Which solvable potential comes closest to a sum of two powers?

In the continuum in three dimensions, H = −∇² + V(r) (ħ = 1, mass ½), with V(r) = r^(3/2) + 15r. With n radial nodes, bound the levels (n = 0, ℓ = 3), (n = 3, ℓ = 0), (n = 0, ℓ = 6) and (n = 2, ℓ = 3) by pointwise comparison with solvable potentials. Errors, in brackets, are relative to the kinetic energy.

Bounds are rounded outwards (lower ones down, upper ones up). Errors and the gap come from the printed numbers.

Let U be V plus the centrifugal term. If U − W ≥ c everywhere, min–max puts each level above c plus W's level, and U − W ≤ c puts it below. Each c is proved in interval arithmetic, for rounded parameters. Only some of the forms tried are listed. On each side the last is the best, leaving aside any that barely improves on a simpler one. Errors are measured from the middle of the node count's interval.

For n = 0, ℓ = 3, U = r^(3/2) + 15r + 12/r², and a validated node count gives 32.3092 < E < 32.3093, with a kinetic energy near 11.0.
- The Coulomb form, W = s(s − 1)/r² − b/r, has the level −b²/(2n + 2s)². With s = 4 and b = 25.7: W = 12/r² − 25.7/r and U − W ≥ 40.7, tightest at r ≈ 1.2. Adding −(25.7/8)² ≈ −10.32 gives E ≥ 30.3 (18%).
- The Pöschl–Teller form, W = α²s(s − 1)/sinh²(αr) − α²b(b + 1) sech²(αr), has the level −α²(b − s − 2n)² if b > s + 2n. With α = 0.39, s = 3.78 and b = 18.3: W = 1.59832764/sinh²(0.39r) − 53.720199 sech²(0.39r) and U − W ≥ 64.3188, tightest at r ≈ 0.96. Adding −(0.39·14.52)² ≈ −32.0673 gives E ≥ 32.251 (0.53%).
- From below, the search found no gain from moving s away from 4 in the Coulomb form.
- The oscillator form, W = s(s − 1)/r² + b²r², has the level b(4n + 2s + 1). With s = 4 and b = 2.49: W = 12/r² + 6.2001r² and U − W ≤ 10.519, tightest at r ≈ 1.4. Adding 2.49·9 ≈ 22.410 gives E ≤ 32.93 (5.6%).
- The trigonometric Rosen–Morse form, W = s(s − 1)α²/sin²(αr) − bα cot(αr), has the level −b²/(2n + 2s)² + α²(n + s)² inside a wall at π/α. With α = 0.79, s = 5.07 and b = 26.4: W = 12.87824109/sin²(0.79r) − 20.856 cot(0.79r) and U − W ≤ 23.151, tightest at r ≈ 0.94 and 1.6. Adding 4.0053² − (26.4/10.14)² ≈ 9.264 gives E ≤ 32.42 (1.0%).
- From above, the search found no gain from moving s away from 4 in the oscillator form.
The gap is 1.5%. This is how far the two best curves lie from U:
r | 0.69 | 0.97 | 1.3 | 1.7 | 2.1
probability inside r | 2% | 15% | 50% | 87% | 98%
Pöschl–Teller, below | 0.273 | 0.00009 | 0.027 | 0.029 | 0.309
trigonometric Rosen–Morse, above | 0.531 | 0.003 | 0.044 | 0.018 | 0.710

For n = 3, ℓ = 0, U = r^(3/2) + 15r, and a validated node count gives 43.876 < E < 43.877, with a kinetic energy near 15.0.
- Pöschl–Teller, with α = 0.43, s = 0.94 and b = 17.4: W = −0.01042836/sinh²(0.43r) − 59.197584 sech²(0.43r) and U − W ≥ 63.229, tightest at r ≈ 0.22 and 2.2. Adding −(0.43·10.46)² ≈ −20.230 gives E ≥ 42.99 (5.9%).
- Trigonometric Rosen–Morse, with α = 0.86, s = 2.25 and b = 17.1: W = 2.080125/sin²(0.86r) − 14.706 cot(0.86r) and U − W ≤ 29.19, tightest at r ≈ 0.36 and 2.3. Adding 4.515² − (17.1/10.5)² ≈ 17.73 gives E ≤ 47.0 (21%).
- Oscillator, with s = 1 and b = 2.14: W = 4.5796r² and U − W ≤ 14.6, tightest at r ≈ 1.9. Adding 2.14·15 ≈ 32.10 gives E ≤ 46.7 (19%).

For n = 0, ℓ = 6, U = r^(3/2) + 15r + 42/r², and a validated node count gives 46.1641 < E < 46.1642, with a kinetic energy near 15.8.
- Coulomb, with s = 7 and b = 55: W = 42/r² − 55/r and U − W ≥ 59.97, tightest at r ≈ 1.8. Adding −(55/14)² ≈ −15.43 gives E ≥ 44.5 (11%).
- Pöschl–Teller, with α = 0.27, s = 6.62 and b = 32.4: W = 2.71220076/sinh²(0.27r) − 78.889464 sech²(0.27r) and U − W ≥ 94.5871, tightest at r ≈ 1.5. Adding −(0.27·25.78)² ≈ −48.4500 gives E ≥ 46.137 (0.17%).
- Oscillator, with s = 7 and b = 2.12: W = 42/r² + 4.4944r² and U − W ≤ 14.895, tightest at r ≈ 1.9. Adding 2.12·15 ≈ 31.800 gives E ≤ 46.70 (3.4%).
- Trigonometric Rosen–Morse, with α = 0.54, s = 8.92 and b = 58.2: W = 20.60049024/sin²(0.54r) − 31.428 cot(0.54r) and U − W ≤ 33.6554, tightest at r ≈ 1.5 and 2.2. Adding 4.8168² − (58.2/17.84)² ≈ 12.5588 gives E ≤ 46.215 (0.32%).

For n = 2, ℓ = 3, U = r^(3/2) + 15r + 12/r², and a validated node count gives 48.600 < E < 48.601, with a kinetic energy near 16.7.
- Coulomb, with s = 4 and b = 44.7: W = 12/r² − 44.7/r and U − W ≥ 53.95, tightest at r ≈ 1.6. Adding −(44.7/12)² ≈ −13.88 gives E ≥ 40.0 (52%).
- Pöschl–Teller, with α = 0.31, s = 3.77 and b = 27.1: W = 1.00356269/sinh²(0.31r) − 73.181111 sech²(0.31r) and U − W ≥ 84.276, tightest at r ≈ 2.5. Adding −(0.31·19.33)² ≈ −35.908 gives E ≥ 48.36 (1.4%).
- Oscillator, with s = 4 and b = 2.05: W = 12/r² + 4.2025r² and U − W ≤ 16.03, tightest at r ≈ 2.0. Adding 2.05·17 ≈ 34.85 gives E ≤ 50.9 (14%).
- Trigonometric Rosen–Morse, with α = 0.64, s = 5.5 and b = 38: W = 10.1376/sin²(0.64r) − 24.32 cot(0.64r) and U − W ≤ 32.518, tightest at r ≈ 0.82 and 2.5. Adding 4.8² − (38/15)² ≈ 16.6222 gives E ≤ 49.15 (3.3%).

By these comparisons, the step from (n = 0, ℓ = 3) up to (n = 3, ℓ = 0) is between 10.5 and 14.5, which proves their order.